Diffusion coefficient of an exclusion process whose hops depend on four neighbours

Each site of an infinite chain is empty (0) or holds a particle (1). Strings of adjacent sites change at these rates:
001001 ⇌ 000101: 1 both ways
001010 ⇌ 000110: 1 both ways
001011 ⇌ 000111: 1 both ways
011000 ⇌ 010100: 1 both ways
011001 ⇌ 010101: 1 both ways
011010 ⇌ 010110: 1 both ways
101000 ⇌ 100100: 1 both ways
101001 ⇌ 100101: 1 both ways
101010 ⇌ 100110: 1 both ways
111000 ⇌ 110100: 1 both ways
111011 ⇌ 110111: 1 both ways
In equilibrium the sites are independent, and 0, 1 have probabilities 1/2, 1/2. Particles are conserved, so there is no gap: if nothing else is conserved, hydrodynamics predicts that a wave of small wave number k relaxes at the rate Dk². Bound the Green–Kubo coefficient D.

Bounds are rounded outwards (lower ones down, upper ones up). Percentages come from the printed bounds, and the one after “at least” is rounded down.

The density is 1/2, and the particle number's variance per site is χ = 1/4. By the Varadhan–Spohn formula, Dχ is the infimum of ΣPc(d + δG)². The sum is over the forward moves, of probability P, rate c and particle displacement d, and δG is the change in any weighted count G of local patterns. G = 0 gives Dχ ≤ (1/64) + (1/64) + (1/64) + (1/64) + (1/64) + (1/64) + (1/64) + (1/64) + (1/64) + (1/64) + (1/64) = 11/64, so D ≤ 11/16.

Upper bounds. Let N count a pattern, with * for any site. Scaling one count optimally removes b²/A, where b = ΣPc·d·δG and A = ΣPc·δG². For G = N(1*111) − N(111*1), the flux Pc splits by (d, δG) as (1, −1): 3/128, (1, 0): 61/512, (1, 1): 7/256, (1, 2): 1/512. The distinct gains from a pattern of up to 5 sites that contains no 0, alone or less its mirror image:
G | b | A | D ≤
N(1**11) | −1/256 | 3/32 | 0.6869
N(1*111) | 1/256 | 1/32 | 0.6856
N(1**11) − N(11**1) | −1/128 | 47/512 | 0.6849
N(1*111) − N(111*1) | 1/128 | 15/256 | 0.6834
Together, N(1*111) − N(111*1), N(1**11) − N(11**1) and N(1*11) − N(11*1) have A = [[30,17,24], [17,47,−12], [24,−12,64]]/512 and b = (1/128, −1/128, 0). The weights −A⁻¹b = (−106/191, 68/191, 105/382) remove b·A⁻¹b, and give D ≤ 0.6591.

Lower bounds. Take other reversible rates a, of either sign, on the same moves, such that forward minus backward rates in a window equal h(window less its last site) − h(window less its first). Then ΣPa·δG = 0 for every G, and Cauchy–Schwarz gives Dχ ≥ (ΣPad)²/Σ(Pa²/c).
With each rule padded to 6 sites, take a = 1 for 001010→000110, 1 for 011000→010100, 1 for 011001→010101, 1 for 011010→010110, 1 for 101010→100110, −1 for 111011→110111, and otherwise 0. Then h = [**11*] − [**111] − [*1*1*] + [*1*11] + [*11**] − [*111*] + [11*1*] − [111**], where brackets test a pattern. So Dχ ≥ (1/16)²/(3/32), and D ≥ 1/6.
With each rule padded to 8 sites, take a = 1 for 00010010→00001010, 1 for 10010010→10001010, 1 for 00010100→00001100, 2 for 00010101→00001101, 1 for 10010100→10001100, 2 for 10010101→10001101, 1 for 00110000→00101000, 1 for 00110001→00101001, 2 for 10110000→10101000, 2 for 10110001→10101001, 1 for 00110010→00101010, 1 for 00110011→00101011, 2 for 10110010→10101010, 2 for 10110011→10101011, 2 for 00110100→00101100, 2 for 00110101→00101101, 2 for 10110100→10101100, 2 for 10110101→10101101, 1 for 01010000→01001000, 1 for 01010001→01001001, 2 for 01010010→01001010, 1 for 01010011→01001011, 1 for 11010010→11001010, 1 for 01010100→01001100, 2 for 01010101→01001101, 1 for 11010100→11001100, 2 for 11010101→11001101, −2 for 01110110→01101110, −2 for 01110111→01101111, −2 for 11110110→11101110, −2 for 11110111→11101111, and otherwise 0. Then h = [***1*1*] − [***1*11] + [***11**] + [***11*1] − 2[***111*] − [**1**1*] + [**1**11] − [**1*1*1] + [**1*11*] + [**11***] + [**11*1*] − 2[**111**] − [*1**1**] + [*1**11*] + [*1*1***] − 2[*1*1*1*] + [*1*1*11] + [*1*11**] − [*1*11*1] + [*11**1*] − [*11**11] + [*11*1**] + [*11*1*1] − 2[*111***] − [1*1*1**] + [1*1*11*] + [1*11***] − [1*11*1*] + [11**1**] − [11**11*] − [11*1***] + [11*1*1*]. So Dχ ≥ (1/8)²/(41/128), and D ≥ 8/41.

Optimizing over all patterns, or all such rates, within a window:
sites | independent choices of a | D ≥ | D ≤ | seconds
2 | – | – | 0.6875 | <0.01
3 | – | – | 0.6875 | <0.01
4 | – | – | 0.6875 | <0.01
5 | – | – | 0.6591 | 0.01
6 | 1 | 0.1666 | 0.5575 | 0.1
7 | – | – | 0.5389 | 0.09
8 | 2 | 0.1956 | 0.5258 | 0.6
10 | 11 | 0.2325 | – | 1

So 0.2325 ≤ D ≤ 0.5258, a width of 56% of the upper bound. The uncorrelated estimate G = 0 is too high by at least 30%. With the same rates at other densities (a on 8 sites, G on 7):
density | bound from G = 0 | D ≥ | D ≤
1/10 | 0.3403 | 0.2877 | 0.3263
1/4 | 0.6368 | 0.4361 | 0.5720
3/4 | 0.5743 | 0.08089 | 0.4068
9/10 | 0.7083 | 0.5825 | 0.6493